Three-photon Rabi model: can a converged truncation be trusted?

A doublet (σz = ±1, σ₊ = σ₋† = |↑⟩⟨↓|) couples to an untruncated oscillator a. In units of a's quantum,
H = a†a + 2.5σz + 0.03(a³ + a†³)(σ₊ + σ₋).
Among the states that H connects to |0,↓⟩ (no quanta), the lowest level seems to settle when a few are kept. Is that plateau the sector's ground energy?

Bounds are rounded outwards (lower ones down, upper ones up).

a³σ₊ annihilates |0,↓⟩, and a†³σ₊ and a†³σ₋ alternately generate |0,↓⟩, |3,↑⟩, |6,↓⟩, |9,↑⟩, |12,↓⟩, …. In this chain d(n) = ⟨n|H|n⟩ and β(n) = ⟨n−1|H|n⟩², counting sites from 0.
|6j,↓⟩: d(2j) = 6j − 2.5, β(2j) = 0.0009(6j)(6j−1)(6j−2).
|6j+3,↑⟩: d(2j+1) = (6j+3) + 2.5 = 6j + 5.5, β(2j+1) = 0.0009(6j+3)(6j+2)(6j+1).
Thus d = −2.5, 5.5, 3.5, 11.5, 9.5, 17.5, 15.5, 23.5, … and β = 0, 0.0054, 0.108, 0.4536, 1.188, 2.457, 4.4064, 7.182, ….

Cut after sites 1, 2, 3, 4, 6 and 8, the chain gives the upper bounds −2.50067494, −2.50067646, −2.50067647, −2.50067647, −2.50067647 and −2.50067647.

Further along, a flat wave of alternating sign has about this energy:
n | (d(n) + d(n+1))/2 | β(n+1) | β(n+2) | mean d minus both √β
2 | 7.5 | 0.4536 | 1.188 | 5.74
4 | 13.5 | 2.457 | 4.4064 | 9.83
10 | 31.5 | 29.4624 | 38.556 | 19.9
20 | 61.5 | 214.4394 | 247.104 | 31.1
40 | 121.5 | 1634.1534 | 1757.7 | 39.2
100 | 301.5 | 24788.9754 | 25535.088 | −15.7
200 | 601.5 | 196349.9454 | 199300.068 | −288
400 | 1201.5 | 1562987.8854 | 1574720.028 | −1304
1000 | 3001.5 | 24348629.7054 | 24421699.908 | −6875

Far out, d grows as 6j and √β as √0.1944·j^(3/2). Put the amplitudes 1, −1, … on the 2 sites from n = 2j, which have one link between them. The energy is (Σd − 2Σ√β)/2:
j | Σd | Σ√β ≥ | energy ≤
20 | 243 | 40.42 | 81.1
100 | 1203 | 443.11 | 158.4
200 | 2403 | 1250.19 | −48.6
400 | 4803 | 3531.67 | −1130.1
2000 | 24003 | 39445.88 | −27444.3
Its leading term is (0 − 2·√0.1944/2)j^(3/2) ≈ −0.441j^(3/2), which tends to −∞. So H has no lower bound in this sector, and −2.50067647 is not a ground-state energy.

Longer cuts give −2.50067647 after site 90, −97.21 after site 150 and −662 after site 300.